The valence population of As in AsN from density matrices under an energy cap

AsN has a bond of 1.61 Å, with z pointing from As to N. Ĥ is the Coulomb Hamiltonian of 10 electrons (30 more are frozen) in 8 orbitals: 8σ² 9σ² 10σ² 4π⁴ of Hartree–Fock (RHF) in cc-pVTZ, and the 3 virtual combinations closest to the STO-3G space. Its rounded integrals define a finite-basis problem, not the continuum one. Energies are in mEh, with totals counted from E(RHF) = −2288.639 Eh. The Fock levels are 8σ −1097 (66% on N), 9σ −664 (62% on As), 10σ −459 (57% on N), 4π −413 (55% on N), 5π 122 (55% on As) and 11σ 466 (62% on As). Percentages are uncertified weights of orbitals on atoms and, below, of vectors in excitations i → a of the RHF determinant (only the largest are listed).

ψ is the lowest of 328 ¹A₁ states (in C₂v), and A is the valence population of As, the number of electrons in its atomic orbitals. Operators are projected on these states. Atomic orbitals are the valence STO-3G functions, projected on the active orbitals and Löwdin-orthogonalized. Enclose ⟨A⟩ in ψ by semidefinite programs over the 352 elements of the one- and two-electron density matrices, given the electron number N, the spin S and an upper bound U on the energy. Bounds are rounded outwards. Widths are taken from the printed bounds; other table entries, intermediate steps and diagnostics use unrounded values.

The one-electron matrix of A has the rounded eigenvalues 0 (×4), 1 (×4). Filling the unrounded ones from either end with 5 pairs gives A₋ = 2 ≤ A ≤ A₊ = 8. Shell by shell, RHF gives 2×0.3332 (8σ) + 2×0.6189 (9σ) + 2×0.4278 (10σ) + 4×0.4547 (4π) ≈ 4.58. Every state has ⟨O†O⟩ ≥ 0 for O ~ aa (D), a†a† (Q) and a†a (G), and ⟨O†O + OO†⟩ ≥ 0 for aaa (T1) and a†aa (T2). For O ~ a†a that keep its spin and spatial symmetry, the eigenstate ψ also obeys 8 Brillouin equations ⟨[Ĥ, O]⟩ = 0 (B) and, being the lowest, stability, ⟨[O†, [Ĥ, O]]⟩ ≥ 0 (St). So ⟨A⟩ lies between the extremes of A over all density matrices that pass these tests and have ⟨Ĥ⟩ ≤ U; no gap is needed. With U = −134.17, from full CI, verified dual solutions give these intervals, whose widths are in units of 0.0403, the distance from RHF's 4.5784 to the uncertified true 4.6187:
conditions | largest block | seconds | energy ≥ | ⟨A⟩ | width
D and occupations ≤ 2 | 16 | 0.21 | −5035 | [A₋, 7.75] | 140
DQ | 16 | 0.26 | −798 | [3.60, 5.89] | 57
DQG | 24 | 0.67 | −147 | [4.40, 4.85] | 11
DQG + B | 24 | 0.61 | −147 | [4.56, 4.69] | 3.2
DQG + T1 + T2 | 160 | 18 | −135.5 | [4.54, 4.70] | 4.0
DQG + T1 + T2 + B | 160 | 18 | −135.5 | [4.602, 4.637] | 0.87

B removes 71% of the DQG width. It cannot raise the energy bound, since the relaxed set is closed under orbital rotations. T1 and T2 take the distance from that bound to U from 12.83 to 1.33, for which a square-root law predicts a width of 0.45×√(1.33/12.83) ≈ 0.14; it is 0.16. Keeping occupations between 0 and 2, DQG + B gives [4.55, 4.70] without D, [4.49, 4.80] without Q and [4.15, 5.48] without G.

On states of this N and S, with the squares O†O sorted by O's spin, the DQG certificates read, with rounded multipliers, A − 4.40 ⪰ 0.00901(U − Ĥ) + squares, whose mean in ψ includes 74% from singlet G, 12% from singlet Q and 7.4% from triplet G; and 4.85 − A ⪰ 0.00904(U − Ĥ) + squares, whose mean in ψ includes 75% from singlet G, 13% from singlet Q and 6.7% from triplet G. DQG's extreme one-electron density matrices (uncertified) differ most in:
element | of A | at the minimum | in ψ | at the maximum
4π–5π | 0.498 | −0.086 | 0.005 | 0.097
8σ–11σ | 0.385 | −0.031 | 0.004 | 0.041
9σ–11σ | 0.05 | 0.018 | 0.028 | 0.038
10σ–11σ | 0.292 | −0.008 | 0.002 | 0.003
The minimum has |⟨[Ĥ, O]⟩| = 190 for the rotation of 4π into 5π, and a violated doublet T2 condition, led by a†(4π) a(4π) a(5π). The maximum has |⟨[Ĥ, O]⟩| = 200 for the rotation of 4π into 5π, and a violated doublet T2 condition, led by a†(4π) a(4π) a(5π).

Looser caps give these intervals, beside the extremes over genuine states under the same cap:
cap U | all ¹A₁ states (uncertified) | DQG | DQG + B | DQG + B + St
none | – | [A₋, A₊] | [2.08, 7.89] | [3.60, 6.22]
0 (RHF) | [3.89, 5.35] | [3.86, 5.39] | [4.34, 4.94] | [4.34, 4.94]
−120.3 (CISD) | [4.38, 4.85] | [4.30, 4.95] | [4.52, 4.73] | [4.52, 4.73]
−134.17 (full CI) | [4.612, 4.626] | [4.40, 4.85] | [4.56, 4.69] | [4.56, 4.69]

Under the RHF and CISD caps, DQG + B gives a narrower interval than perfect knowledge of which density matrices belong to states would. With no cap, B and St leave 44% of DQG's interval, and B alone 97%. The RHF value, 4.5784, is first excluded by DQG + T1 + T2 + B, and that proves that correlation in this space raises ⟨A⟩ by 0.023 to 0.059. The net charge on As, 5 − ⟨A⟩, lies in [0.363, 0.398].